Bound states of a tree with eight attractive vertices and four leads

The wires are FG, IJ of length 1; AB, AC, CD, GI, HK of length 2; BE, CF, EH, IL of length 3. Half-infinite leads start at B, J, K and L. A continuous ψ has the energy ∫ψ′² + Σαψ(vertex)², with α = −1 at A, C, E, F, I, J, K and L; α = 0 at B and D; α = 2 at G and H. Count the levels λ = −κ² below the continuum, and bound them.

Bounds on λ and κ are rounded outwards (lower ones down, upper ones up), and for the supersolution κ coth κℓ is rounded down and κ/sinh κℓ up. Percentages and factors come from the printed bounds, and are rounded up.

For given vertex values, named after the vertices, the least energy is approached with ψ linear on the wires and nearly constant on the leads:

5B²/6 + C²/3 + D²/2 − E²/3 + F²/3 + 7G²/2 + 17H²/6 + 5I²/6 − K²/2 − 2L²/3 − AB − AC − 2BE/3 − CD − 2CF/3 − 2EH/3 − 2FG − GI − HK − 2IJ − 2IL/3
= (1/2)(D − C)² − (1/2)(K + H)² + (10/3)(H − E/10)² − (11/30)(E + 10B/11)² + (25/22)(B − 11A/25)² − (11/50)(A + 25C/11)² + (32/33)(C − 11F/32)² + (7/32)(F − 32G/7)² − (15/14)(G + 7I/15)² − (2/3)(L + I/2)² + (37/30)(I − 30J/37)² − (30/37)J².

With six negative squares, there are exactly six negative levels.

Cutting every wire at its midpoint lowers all levels, and forcing ψ = 0 at a vertex's neighbours raises the lowest. Either way, each attractive vertex is left at the centre of a star, whose κ solves one equation.

vertex | cut star | pinned star
A | κ[2 tanh(κ)] = 1, κ ≤ 0.772 | unbound: Σ1/ℓ = 1 ≥ 1
C | κ[2 tanh(κ) + tanh(3κ/2)] = 1, κ ≤ 0.576 | unbound: Σ1/ℓ = 4/3 ≥ 1
E | κ[2 tanh(3κ/2)] = 1, κ ≤ 0.661 | κ[2 coth(3κ)] = 1, κ ≥ 0.429
F | κ[tanh(κ/2) + tanh(3κ/2)] = 1, κ ≤ 0.816 | unbound: Σ1/ℓ = 4/3 ≥ 1
I | κ[tanh(κ/2) + tanh(κ) + tanh(3κ/2)] = 1, κ ≤ 0.627 | unbound: Σ1/ℓ = 11/6 ≥ 1
J | κ[1 + tanh(κ/2)] = 1, κ ≤ 0.739 | unbound: Σ1/ℓ = 1 ≥ 1
K | κ[1 + tanh(κ)] = 1, κ ≤ 0.64 | κ[1 + coth(2κ)] = 1, κ ≥ 0.398
L | κ[1 + tanh(3κ/2)] = 1, κ ≤ 0.587 | κ[1 + coth(3κ)] = 1, κ ≥ 0.47

So −0.666 ≤ λ₁ ≤ −0.220.

For given vertex values, the least energy plus κ²∫ψ² is a quadratic form. Its matrix Q has the diagonal α + κ×(leads) + Σκ coth κℓ and the off-diagonals −κ/sinh κℓ. At κ = 0.61, (κ coth κℓ, κ/sinh κℓ) is (1.121, 0.941) for ℓ = 1; (0.726, 0.395) for ℓ = 2; (0.642, 0.201) for ℓ = 3. Rounded down and applied to (7, 2, 5, 3, 3, 7, 4, 1, 17, 22, 2, 14), Q gives

A: 0.452×7 − 0.395×(2 + 5) = 0.399
B: 1.978×2 − 0.395×7 − 0.201×3 = 0.588
C: 1.094×5 − 0.395×(7 + 3) − 0.201×7 = 0.113
D: 0.726×3 − 0.395×5 = 0.203
E: 0.284×3 − 0.201×(2 + 1) = 0.249
F: 0.763×7 − 0.201×5 − 0.941×4 = 0.572
G: 3.847×4 − 0.941×7 − 0.395×17 = 2.086
H: 3.368×1 − 0.201×3 − 0.395×2 = 1.975
I: 1.489×17 − 0.395×4 − 0.941×22 − 0.201×14 = 0.217
J: 0.731×22 − 0.941×17 = 0.085
K: 0.336×2 − 0.395×1 = 0.277
L: 0.252×14 − 0.201×17 = 0.111

Such a positive vector with no negative row (a supersolution) makes Q positive semidefinite, so λ₁ ≥ −0.3721. In general Q has one negative pivot for each level below −κ². Take the pivots from A to L.

At κ = 0.602 they are 0.442, 1.60, 0.642, 0.476, 0.240, 0.654, 2.48, 3.18, 1.41, 0.091, 0.274, 0.0056, and at 0.601 the negative one is L's −0.0037, so −0.3625 ≤ λ₁ ≤ −0.3612.
At κ = 0.553 they are 0.378, 1.39, 0.382, 0.247, 0.119, 0.240, 0.029, −20.1, 2.16, 0.235, 0.179, 0.062, and at 0.552 the negative ones are G's −0.68 and L's −0.23, so −0.3059 ≤ λ₂ ≤ −0.3047.
At κ = 0.473 they are 0.282, 0.982, −0.298, 1.27, 0.049, 0.612, 2.20, 1.66, 1.15, −0.258, 0.0027, 0.061, and at 0.472 the negative ones are C's −0.31, J's −0.26 and K's −0.0042, so −0.22373 ≤ λ₃ ≤ −0.22278.
At κ = 0.428 they are 0.233, 0.699, −1.13, 0.790, −0.030, 0.705, 2.34, 4.83, 1.09, −0.376, 0.0039, 0.0027, and at 0.427 the negative ones are C's −1.2, E's −0.032, J's −0.38 and L's −0.0029, so −0.18319 ≤ λ₄ ≤ −0.18232.
At κ = 0.425 they are 0.230, 0.678, −1.22, 0.777, −0.035, 0.685, 2.30, 4.64, 1.08, −0.385, −0.0025, 0.0031, and at 0.424 the negative ones are C's −1.3, E's −0.036, J's −0.39, K's −0.0045 and L's −0.0010, so −0.18063 ≤ λ₅ ≤ −0.17977.
At κ = 0.131 they are 0.023, −9.74, 1.47, 0.345, −0.418, 0.282, −0.0039, 30.1, 7.36, 0.0017, −5.46, −0.597, and at 0.13 the negative ones are B's −9.9, E's −0.42, G's −0.014, J's −0.031, K's −0.17 and L's −0.34, so −0.01717 ≤ λ₆ ≤ −0.01690.

Against those upper bounds, κ² of the deepest cut stars overstates the binding energies by at most 85%, 96%, a factor of 2.5, a factor of 2.4, a factor of 2.3 and a factor of 24, and the supersolution, with κ set just above the numerical ground state's, overstates the first by at most 3.1%.

With R the inverse of the zero-energy form's matrix, changing one α by −1/Rᵥᵥ makes that form singular, and a level passes through zero.

vertex | α | Rᵥᵥ | the count becomes
A | −1 | −25/3 | 5 for α ≥ −22/25 ≈ −0.880
B | 0 | −11/15 | 5 for α ≥ 15/11 ≈ 1.36
C | −1 | −11/15 | 5 for α ≥ 4/11 ≈ 0.364
D | 0 | 19/15 | 7 for α < −15/19 ≈ −0.789
E | −1 | −10/3 | 5 for α ≥ −7/10 ≈ −0.700
F | −1 | −224/15 | 5 for α ≥ −209/224 ≈ −0.933
G | 2 | −14/15 | 5 for α ≥ 43/14 ≈ 3.07
H | 2 | 4/15 | 7 for α < −7/4
I | −1 | 0 | 6 for every α
J | −1 | −37/30 | 5 for α ≥ −7/37 ≈ −0.189
K | −1 | −26/15 | 5 for α ≥ −11/26 ≈ −0.423
L | −1 | −3/2 | 5 for α ≥ −1/3